O(2) quantum rotors on the tetragonal lattice

Each site of the infinite tetragonal lattice (square layers directly above one another) has a unit vector n with 2 components, whose squared angular momentum L² has levels l². A site has 4 in-plane bonds and 2 interlayer bonds.
H = ½ Σ L_i² − 0.2 Σ_in-plane n_i·n_j − 0.05 Σ_interlayer n_i·n_j.
Bound the ground-state energy per site, e.

Bounds are rounded outwards (lower ones down, upper ones up). Gaps come from the printed bounds.

Write the coupling as −0.45n·γn, where the matrix γ has 2/9 on in-plane bonds and 1/18 on interlayer bonds. Then −1 ≤ γ ≤ 1, and dropping L² gives e ≥ −0.45. Next give each bond the share |γ_ij| of its ends' kinetic energy. Its ground state is rotation invariant, and there it is |γ_ij| times the pendulum L² − 0.9 cos θ, with cos θ = n_i·n_j, which is tridiagonal on the zonal harmonics C_l, since cos θ C_l = ½(C_(l+1) + C_|l−1|). Its off-diagonal entries are negative, so putting any positive numbers in place of the C_l bounds it by the least ratio of a row's value to its C_l. Successive ratios C_l/C_(l−1) = 0.354, 0.105, 0.0508, 1, 1, … give at least −0.3186. The shares add up to ½ per site, so e ≥ −0.160.

Completing a square gives L_i² ≥ div F_i − F_i² for any tangent field F_i. For a matrix B = b(γ), let F_i be the part of (Bn)_i tangent to the sphere, and s = n_i·(Bn)_i. Then L_i² ≥ B_ii − s + s² − (Bn)_i², and s² − s ≥ −1/4. What is left of H is a quadratic form in unit vectors, which its extreme eigenvalue bounds, so
e ≥ ½ tr b − 1/8 − ½ max(b² + 0.9γ),
with the trace taken per site and the maximum over −1 ≤ γ ≤ 1. Closed walks, with steps u = 2/9 and v = 1/18, give tr γ² = 4u² + 2v² = 11/54, tr γ⁴ = 36u⁴ + 48u²v² + 6v⁴ = 185/1944 and tr γ⁶ = 400u⁶ + 1080u⁴v² + 360u²v⁴ + 20v⁶ ≈ 0.0565, while tr γ = tr γ³ = tr γ⁵ = 0.
b = 0.841 − 0.535γ has tr b = 0.841 and b² + 0.9γ = 0.707281 + 0.00013γ + 0.286225γ² ≤ 0.9937, so e ≥ −0.202.
b = 0.952 − 0.538γ − 0.273γ² has tr b ≈ 0.89639 and b² + 0.9γ = 0.906304 − 0.124352γ − 0.230348γ² + 0.293748γ³ + 0.074529γ⁴ ≤ 0.9199, so e ≥ −0.137.
b = 0.953 − 0.472γ − 0.235γ² − 0.154γ³ has tr b ≈ 0.90513 and b² + 0.9γ = 0.908209 + 0.000368γ − 0.225126γ² − 0.071684γ³ + 0.200601γ⁴ + 0.07238γ⁵ + 0.023716γ⁶ ≤ 0.9085, so e ≥ −0.127.
The spherical model's b = √(0.9 − 0.9γ) has tr b ≥ 0.9186 by Gauss quadrature, so e ≥ −0.116, which is the spin-wave energy less 1/8.

From above, independent rotors with |ψ|² = exp(κ cos θ) have ⟨cos θ⟩ = m(κ) = I₁(κ)/I₀(κ) and energy (1/8)κm − 0.45m². At κ = 1.7, m = 0.6418 and e ≤ −0.048. If |ψ|² is the distribution of the directions of correlated Gaussian vectors, the bound is only −0.027.

The table collects the lower bounds, by the degree of b. Gaps to −0.048 are relative to the best trial state's |e|, 0.048.
method | e ≥ | gap | seconds
single bonds | −0.160 | 233% | –
degree 1 | −0.202 | 321% | 0.005
degree 2 | −0.137 | 185% | 0.008
degree 3 | −0.127 | 165% | 0.01
degree 5 | −0.119 | 148% | 0.01
degree 8 | −0.117 | 144% | 0.06
square root | −0.116 | 142% | 0.1
So −0.116 ≤ e ≤ −0.048. Second-order perturbation theory gives −(2 × 0.04 + 0.0025)/2 ≈ −0.041, above a trial state. Spin waves give −0.45 + 1/2 × 0.919 ≈ 0.01, above a trial state.
The structure factor S(k) averages to n² = 1 over the zone. For k ≠ 0, reflection positivity caps each component's susceptibility at 1/ε, with ε = 0.9(1 − γ(k)), and its double commutator with H is 1/2. So S(k) ≤ ½√(2/ε), whose average is at most ½√2 × 1.22. The rest, at least 0.13, must sit at k = 0, which proves long-range order.

With N components, the coupling scaled as N(N − 1), and the better lower bound's gap relative to the size of the upper bound:
N | factor | e ≥ (bonds) | e ≥ (square root) | e ≤ | state | gap
3 | 3 | −0.462 | −0.259 | −0.126 | product | 106%
5 | 10 | −1.490 | −0.690 | −0.396 | Gaussian | 74%
9 | 36 | −5.26 | −2.16 | −1.58 | Gaussian | 37%
16 | 120 | −17.32 | −6.65 | −5.60 | Gaussian | 19%
32 | 496 | −70.95 | −26.20 | −24.03 | Gaussian | 9.0%